A ground-state mean from energy bounds: the Ising model in a tilted field on a triangle

Each site has a spin ½ with Pauli matrices X, Y, Z, and a string is a product of these. Enclose ⟨O⟩ in any ground state, for
  (a) H = −Z₁Z₂ − Z₁Z₃ − Z₂Z₃ − 3X₁ − 3X₂ − 3X₃ − 2Z₁ − 2Z₂ − 2Z₃
    O = Z₃
  (b) H = −Z₁Z₂ − Z₁Z₃ − Z₂Z₃ − 2X₁ − 2X₂ − 2X₃ − 2Z₁ − 2Z₂ − 2Z₃
    O = X₁ + X₂ + X₃
  (c) H = −Z₁Z₂ − Z₁Z₃ − Z₂Z₃ − X₁ − X₂ − X₃ − Z₁ − Z₂ − Z₃
    O = Z₂

Bounds are rounded outwards (lower ones down, upper ones up). Percentages come from the rounded numbers as printed.

(a) For an upper bound, take these blocks side by side (unnormalized, with Z = 1 on ↑):
  6|↑↑⟩ + 2|↑↓⟩ + 2|↓↑⟩ + |↓↓⟩ on sites 1 and 3, with ⟨X₁⟩ = ⟨X₃⟩ = 28/45, ⟨Z₁⟩ = ⟨Z₃⟩ = 7/9, ⟨Z₁Z₃⟩ = 29/45
  3|↑⟩ + |↓⟩ on site 2, with ⟨X₂⟩ = 3/5, ⟨Z₂⟩ = 4/5
A term's mean is the product of its parts' means in the blocks. This gives ⟨H⟩ = −(7/9)·(4/5) − 29/45 − (4/5)·(7/9) − 3·(28/45) − 3·(3/5) − 3·(28/45) − 2·(7/9) − 2·(4/5) − 2·(7/9) = −182/15 ≤ −12.1333.

If K = H + λO has ⟨K⟩ ≥ L in every state, then in a ground state λ⟨O⟩ is at least L minus the trial energy.

For λ = 2, K = −Z₁Z₂ − Z₁Z₃ − Z₂Z₃ − 3X₁ − 3X₂ − 3X₃ − 2Z₁ − 2Z₂. On any set of mutually anticommuting strings P, Σ⟨P⟩² ≤ 1, because the operator Σ⟨P⟩P has the mean Σ⟨P⟩² and squares to that same number. These inequalities can be added with weights. The weighted sets
  7 × {X₁, Z₁}
  7 × {X₂, Z₂}
  2 × {Z₁Z₂, X₁}
  2 × {Z₁Z₂, X₂}
  4 × {Z₁Z₃, X₃}
  4 × {Z₂Z₃, X₃}
add up to 4⟨Z₁Z₂⟩² + 4⟨Z₁Z₃⟩² + 4⟨Z₂Z₃⟩² + 9⟨X₁⟩² + 9⟨X₂⟩² + 8⟨X₃⟩² + 7⟨Z₁⟩² + 7⟨Z₂⟩² ≤ 26. By Cauchy–Schwarz, with each squared coupling divided by its coefficient in that sum,
  ⟨K⟩² ≤ 26·(1/4 + 1/4 + 1/4 + 9/9 + 9/9 + 9/8 + 4/7 + 4/7) = 3653/28,
so ⟨O⟩ ≥ (−√(3653/28) + 12.1333)/2 ≥ 0.355.

For λ = −4, K = −Z₁Z₂ − Z₁Z₃ − Z₂Z₃ − 3X₁ − 3X₂ − 3X₃ − 2Z₁ − 2Z₂ − 6Z₃. The weighted sets
  4 × {X₁, Z₁}
  4 × {X₂, Z₂}
  1 × {Z₁Z₂, X₁}
  1 × {Z₁Z₂, X₂}
  10 × {X₃, Z₃}
  2 × {Z₁Z₃, X₁}
  2 × {Z₂Z₃, X₂}
add up to 2⟨Z₁Z₂⟩² + 2⟨Z₁Z₃⟩² + 2⟨Z₂Z₃⟩² + 7⟨X₁⟩² + 7⟨X₂⟩² + 10⟨X₃⟩² + 4⟨Z₁⟩² + 4⟨Z₂⟩² + 10⟨Z₃⟩² ≤ 24. By Cauchy–Schwarz,
  ⟨K⟩² ≤ 24·(1/2 + 1/2 + 1/2 + 9/7 + 9/7 + 9/10 + 4/4 + 4/4 + 36/10) = 1776/7,
so ⟨O⟩ ≤ (√(1776/7) − 12.1333)/4 ≤ 0.949.

Hence 0.355 ≤ ⟨O⟩ ≤ 0.949, which is 30% of [−1, 1]. Numerically (uncertified) ⟨O⟩ ≈ 0.748.

(b) For an upper bound, take these blocks side by side:
  4|↑⟩ + |↓⟩ on site 1, with ⟨X₁⟩ = 8/17, ⟨Z₁⟩ = 15/17
  4|↑⟩ + |↓⟩ on site 2, with ⟨X₂⟩ = 8/17, ⟨Z₂⟩ = 15/17
  4|↑⟩ + |↓⟩ on site 3, with ⟨X₃⟩ = 8/17, ⟨Z₃⟩ = 15/17
This gives ⟨H⟩ = −(15/17)·(15/17) − (15/17)·(15/17) − (15/17)·(15/17) − 2·(8/17) − 2·(8/17) − 2·(8/17) − 2·(15/17) − 2·(15/17) − 2·(15/17) = −3021/289 ≤ −10.4532.

For λ = 1, K = −Z₁Z₂ − Z₁Z₃ − Z₂Z₃ − X₁ − X₂ − X₃ − 2Z₁ − 2Z₂ − 2Z₃. The weighted sets
  2 × {X₁, Z₁}
  2 × {X₂, Z₂}
  1 × {Z₁Z₂, X₁}
  2 × {X₃, Z₃}
  1 × {Z₁Z₃, X₃}
  1 × {Z₂Z₃, X₂}
add up to ⟨Z₁Z₂⟩² + ⟨Z₁Z₃⟩² + ⟨Z₂Z₃⟩² + 3⟨X₁⟩² + 3⟨X₂⟩² + 3⟨X₃⟩² + 2⟨Z₁⟩² + 2⟨Z₂⟩² + 2⟨Z₃⟩² ≤ 9. By Cauchy–Schwarz,
  ⟨K⟩² ≤ 9·(1 + 1 + 1 + 1/3 + 1/3 + 1/3 + 4/2 + 4/2 + 4/2) = 90,
so ⟨O⟩ ≥ (−√90 + 10.4532) ≥ 0.966.

For λ = −3/2, K = −Z₁Z₂ − Z₁Z₃ − Z₂Z₃ − (7/2)X₁ − (7/2)X₂ − (7/2)X₃ − 2Z₁ − 2Z₂ − 2Z₃. The weighted sets
  2 × {X₁, Z₁}
  2 × {X₂, Z₂}
  1 × {Z₁Z₂, X₁}
  2 × {X₃, Z₃}
  1 × {Z₁Z₃, X₃}
  1 × {Z₂Z₃, X₂}
add up to ⟨Z₁Z₂⟩² + ⟨Z₁Z₃⟩² + ⟨Z₂Z₃⟩² + 3⟨X₁⟩² + 3⟨X₂⟩² + 3⟨X₃⟩² + 2⟨Z₁⟩² + 2⟨Z₂⟩² + 2⟨Z₃⟩² ≤ 9. By Cauchy–Schwarz,
  ⟨K⟩² ≤ 9·(1 + 1 + 1 + (49/4)/3 + (49/4)/3 + (49/4)/3 + 4/2 + 4/2 + 4/2) = 765/4,
so ⟨O⟩ ≤ (√(765/4) − 10.4532)/(3/2) ≤ 2.251.

Hence 0.966 ≤ ⟨O⟩ ≤ 2.251, which is 21% of [−3, 3]. Numerically ⟨O⟩ ≈ 1.426.

(c) For an upper bound, take these blocks side by side:
  6|↑⟩ + |↓⟩ on site 1, with ⟨X₁⟩ = 12/37, ⟨Z₁⟩ = 35/37
  6|↑⟩ + |↓⟩ on site 2, with ⟨X₂⟩ = 12/37, ⟨Z₂⟩ = 35/37
  6|↑⟩ + |↓⟩ on site 3, with ⟨X₃⟩ = 12/37, ⟨Z₃⟩ = 35/37
This gives ⟨H⟩ = −(35/37)·(35/37) − (35/37)·(35/37) − (35/37)·(35/37) − 12/37 − 12/37 − 12/37 − 35/37 − 35/37 − 35/37 = −8892/1369 ≤ −6.4952.

For λ = 1, K = −Z₁Z₂ − Z₁Z₃ − Z₂Z₃ − X₁ − X₂ − X₃ − Z₁ − Z₃. The weighted sets
  3 × {X₁, Z₁}
  1 × {Z₁Z₂, X₁}
  2 × {Z₁Z₂, X₂}
  3 × {X₃, Z₃}
  1 × {Z₁Z₃, X₁}
  2 × {Z₁Z₃, X₃}
  3 × {Z₂Z₃, X₂}
add up to 3⟨Z₁Z₂⟩² + 3⟨Z₁Z₃⟩² + 3⟨Z₂Z₃⟩² + 5⟨X₁⟩² + 5⟨X₂⟩² + 5⟨X₃⟩² + 3⟨Z₁⟩² + 3⟨Z₃⟩² ≤ 15. By Cauchy–Schwarz,
  ⟨K⟩² ≤ 15·(1/3 + 1/3 + 1/3 + 1/5 + 1/5 + 1/5 + 1/3 + 1/3) = 34,
so ⟨O⟩ ≥ (−√34 + 6.4952) ≥ 0.664.

For λ = −4, K = −Z₁Z₂ − Z₁Z₃ − Z₂Z₃ − X₁ − X₂ − X₃ − Z₁ − 5Z₂ − Z₃. The weighted sets
  2 × {X₁, Z₁}
  9 × {X₂, Z₂}
  2 × {Z₁Z₂, X₁}
  2 × {X₃, Z₃}
  1 × {Z₁Z₃, X₁}
  1 × {Z₁Z₃, X₃}
  2 × {Z₂Z₃, X₃}
add up to 2⟨Z₁Z₂⟩² + 2⟨Z₁Z₃⟩² + 2⟨Z₂Z₃⟩² + 5⟨X₁⟩² + 9⟨X₂⟩² + 5⟨X₃⟩² + 2⟨Z₁⟩² + 9⟨Z₂⟩² + 2⟨Z₃⟩² ≤ 19. By Cauchy–Schwarz,
  ⟨K⟩² ≤ 19·(1/2 + 1/2 + 1/2 + 1/5 + 1/9 + 1/5 + 1/2 + 25/9 + 1/2) = 9899/90,
so ⟨O⟩ ≤ (√(9899/90) − 6.4952)/4 ≤ 0.999.

Hence 0.664 ≤ ⟨O⟩ ≤ 0.999, which is 17% of [−1, 1]. Numerically ⟨O⟩ ≈ 0.942.